Jaynes–Cummings–Hubbard model on the kagome lattice at filling 1/2

Each site of the infinite kagome lattice (corner-sharing triangles) holds any number of photons a, and one two-level atom with lowering operator σ, so that n = a†a + σ†σ counts excitations. A site has 4 neighbours.
H = −Σ_⟨ij⟩ K_ij + Σ u_i, with K_ij = a_i†a_j + h.c. and u = −30σ†σ − 30(a†σ + σ†a).
Bound e, the lowest energy per site at mean density ⟨n⟩ = 1/2.

Bounds and percentage ranges are rounded outwards (lower ends down, upper ends up), and the tail's coefficients down. Gaps and other percentages come from the printed numbers.

Anderson's bound writes H as a sum of overlapping cluster Hamiltonians h, each at least its lowest level. A chemical potential handles the density: replacing u by v = u + 48n shifts e by 24. Each h conserves N = Σ n, so small N can be diagonalized (levels at or near the minimum are rounded down, to certified floors). For the tail of large N, h is bounded by a sum of one-site floors, since ±K_ij ≤ n_i + n_j, and a tangent to the lower polariton, −15 − √(225 + 900n), gives u ≥ −10609/292 − (900/73)n.
A bond has h = −K₁₂ + ¼(v₁ + v₂). On |σ, σ⟩, |a, σ⟩, |a, a⟩, |aσ, 0⟩, |a², 0⟩ (symmetrized) it is [9, −(15/2)√2, 0, 0, 0; −(15/2)√2, 33/2, −(15/2)√2, −1, 0; 0, −(15/2)√2, 24, 0, −2; 0, −1, 0, 33/2, −(15/2)√2; 0, 0, −2, −(15/2)√2, 24]. For N = 0…2 the lowest levels are 0, −0.4239, −0.346. For whole n the floor is (578/73)n − 9.0831 ≥ 7.7n − 9.0831 on each end, so h ≥ 7.7N − 18.1662, which is at least 4.9338 from N = 3 on. So e ≥ −24 + 2 × (−0.4239) ≥ −24.848.

Trial states bound e from above. The best Gutzwiller product of one-site states that was found has probabilities P(0), P(1), … ≈ 0.501, 0.499, <0.001, … with |⟨a⟩| = 0.29 and |⟨σ⟩| = 0.43. From its unrounded amplitudes, on-site energy −24.24117 and hopping −0.33276 give e ≤ −24.573. Products of clusters of 2 sites, holding 1/4 of the bonds, give −24.580. Those of 3 sites, holding 1/2 of the bonds, give −24.588.

In the table, a cluster's bonds first have equal weights within a class, each with its share of its ends. Then each u, n and bond gets its own weight. The chemical potential is optimized for every entry. Sectors up to the listed N are certified one by one, on symmetric states, which hold the lowest level by Perron–Frobenius. A star is all the bonds at one site. A double star is a bond and every bond that touches it. A star's rim is the bonds among its tips. 'With all neighbours' adds every adjacent site, and all bonds among them. An asterisk means that the tail's floor is reached, so a higher N could do better. Gaps from the reweighted bounds to −24.588 are relative to T = 0.349, the size of the hopping energy in the cluster product.
clusters | sites | N ≤ | states in the largest sector | e ≥ (equal) | e ≥ (reweighted) | gap | seconds
bonds | 2 | 18 | 37 | −24.848 | −24.848 | 74% | 0.05
pairs of adjacent bonds | 3 | 5 | 56 | −24.696 | −24.696 | 31% | 0.1
triangles | 3 | 5 | 22 | −24.677 | −24.677 | 26% | 0.02
stars | 5 | 8 | 465 | −24.647 | −24.647 | 17% | 0.2
stars with their rims | 5 | 8 | 943 | −24.654 | −24.646 | 17% | 0.3
double stars | 7 | 12 | 94011 | −27.730* | −24.636* | 14% | 33
bonds with all neighbours | 7 | 12 | 94011 | −24.645 | −24.635 | 13% | 44

Once averaged over the lattice's symmetries, a state has the same ⟨n⟩, ⟨u⟩ and ⟨K⟩ throughout each class, and reweighting exploits that. The optimum of the equally weighted bonds with all neighbours has these uncertified averages:
part | averages | its best share of the class's u or K
α: 2 sites of degree 4 | ⟨n⟩ = 0.50, ⟨u⟩ = −24.18 | 0.55
β: 1 site of degree 2 | ⟨n⟩ = 0.49, ⟨u⟩ = −23.94 | 0.11
γ: 4 sites of degree 2 | ⟨n⟩ = 0.50, ⟨u⟩ = −24.36 | 0.34
1 bond α–α | ⟨K⟩ = 0.18 | 0.23
2 bonds α–β | ⟨K⟩ = 0.20 | 0.23
4 bonds α–γ | ⟨K⟩ = 0.20 | 0.50
2 bonds γ–γ | ⟨K⟩ = 0.24 | 0.04
After reweighting, ⟨u⟩ = −24.23 on sites and ⟨K⟩ = 0.20 on bonds. Leaving the weights of n, of u or of the bonds unoptimized gives −24.637, −24.637 or −24.645. With all weights free, also making equivalent sites agree on every P(n) up to n = 4 adds nothing visible. Thus −24.635 ≤ e ≤ −24.588, and the Gutzwiller bound is too high by 4.2% to 18% of T.

With the hopping scaled by s, using reweighted stars with their rims:
s | e ≥ | Gutzwiller e ≤
1/4 | −24.358 | −24.341
1/2 | −24.449 | −24.415
3/4 | −24.545 | −24.492
5/4 | −24.751 | −24.659
3/2 | −24.862 | −24.748
2 | −25.097 | −24.941
As e is concave in s, the true hopping energy at s = 1 is at least (−25.097 + 24.588)/1 = −0.509 and at most (−24.588 + 24.358)/0.75 < −0.306.